Quantum free energy of a tilted Mexican hat at T = 1/2

With ħ and Boltzmann's constant 1, H = (p_x² + p_y²)/2 + V on the whole plane, and V = −3x² + x − 3y² + (x² + y²)². Bound F = −T ln Z, where Z = tr e^(−H/T).

Bounds are rounded outwards (lower ones down, upper ones up), and the gaps between them come from the printed numbers, unless stated otherwise.

Expanded, V = x⁴ + 2x²y² + y⁴ − 3x² − 3y² + x.

Take a Gaussian state centred at (−10/11, 0) with covariances [2/11, 0; 0, 4/11] in position and [25/18, 0; 0, 5/6] in momentum. By Wick, ⟨x⁴⟩ ≈ 1.6838, ⟨x²y²⟩ ≈ 0.36664, ⟨y⁴⟩ ≈ 0.3967, ⟨x²⟩ ≈ 1.00826 and ⟨y²⟩ ≈ 0.36364, so ⟨H⟩ ≈ 1.1111 + 1.6838 + 0.7333 + 0.3967 − 3.0248 − 1.0909 − 0.9091 ≈ −1.0999. The covariances' product has eigenvalues (n + ½)² = 25/99, 10/33, and those Bose occupations give the entropy S = Σ[(n + 1)ln(n + 1) − n ln n] ≈ 0.2201. Any state has ⟨H⟩ − TS ≥ F (Gibbs–Bogoliubov), so F ≤ −1.2099.

Oscillator states |n,m⟩ of frequencies 31/11 and 17/11 about (−10/11, 0) have ⟨H⟩ ≈ 0.18887n² + 0.45920nm + 0.62803m² + 2.5226n + 0.75870m − 1.1796, whose lowest values are −1.180, 0.207, 1.532, 2.850, 3.378, 4.621. By Peierls's inequality their Boltzmann factors sum to at most Z, so all those with n, m ≤ 17 together give F ≤ −1.2121.

From below, V = (3/5)x² + (3/5)y² + x − 81/25 + P with P = (x² + y² − 9/5)² ≥ 0. Dropping P lowers every level, and leaves a harmonic well with floor −1097/300 at (−5/6, 0) and ω² = 6/5, 6/5. The floor plus Σ T ln(2 sinh(ω/2T)), about −3.656667 + 0.488434 + 0.488434, gives F ≥ −2.6798.

Golden–Thompson, tr e^(A+B) ≤ tr e^A e^B, puts F above its classical value: Z ≤ (T/2π) ∫e^(−V/T). The first factor is 0.07958, and interval arithmetic puts the integral at most 1157.6, so F ≥ −2.2616.

Jensen's inequality for paths about their centroid (Feynman–Hibbs) smears V with variance 1/(12T) = 1/6 into x⁴ + 2x²y² + y⁴ − (5/3)x² − (5/3)y² + x − 7/9. The same formula then bounds Z from below, with an integral of at least 154.64, so F ≤ −1.2550.

Another split, picked for its gap in a larger basis, is V = 4x² + 4y² + x − 49/4 + P with P = (x² + y² − 7/2)². Now keep P, and let Π project on the harmonic well's states of few quanta. The levels of ΠHΠ bound F from above. Replacing P by the smaller PΠ(ΠPΠ)⁻¹ΠP (Bazley–Fox) bounds it from below, and changes only finitely many harmonic levels, so the rest sum exactly. Gaps are relative to the estimated mean energy above V's minimum, Δ ≈ 2.34.
quanta | states | F ≥ | F ≤ | gap/Δ | time
1 | 3 | −4.601 | 0.094 | 201% | <0.01 s
2 | 6 | −2.598 | −0.927 | 71% | <0.01 s
4 | 15 | −1.493 | −1.429 | 2.7% | <0.01 s
6 | 28 | −1.475 | −1.463 | 0.51% | <0.01 s
8 | 45 | −1.4722 | −1.4710 | 0.051% | <0.01 s
12 | 91 | −1.472005 | −1.471983 | 0.00094% | 0.02 s
16 | 153 | −1.4720011 | −1.4720001 | 4.3×10⁻⁵% | 0.05 s
With 28 states the first levels lie in [−1.39, −1.37], [−0.37, −0.34], [0.06, 0.08], [1.14, 1.18], [1.18, 1.21], [2.09, 2.15]. With the first split, 45 states would leave an unrounded gap of 2.3% of Δ. That split's harmonic bound beats the first row's lower bound.

These are the bounds on F over a range of temperatures, with each simple method's parameters chosen anew.
T | harmonic: F ≥ | classical: F ≥ | 153 states | Gaussian: F ≤ | Peierls: F ≤ | Hibbs: F ≤
1 | −3.325 | −2.470 | [−1.985, −1.984] | −1.469 | −1.503 | −1.928
1/2 | −2.680 | −2.262 | [−1.473, −1.472] | −1.209 | −1.212 | −1.255
1/4 | −2.564 | −2.530 | [−1.387, −1.386] | −1.186 | −1.186 | −0.798
1/8 | −2.557 | −2.847 | [−1.382, −1.381] | −1.186 | −1.187 | 0.176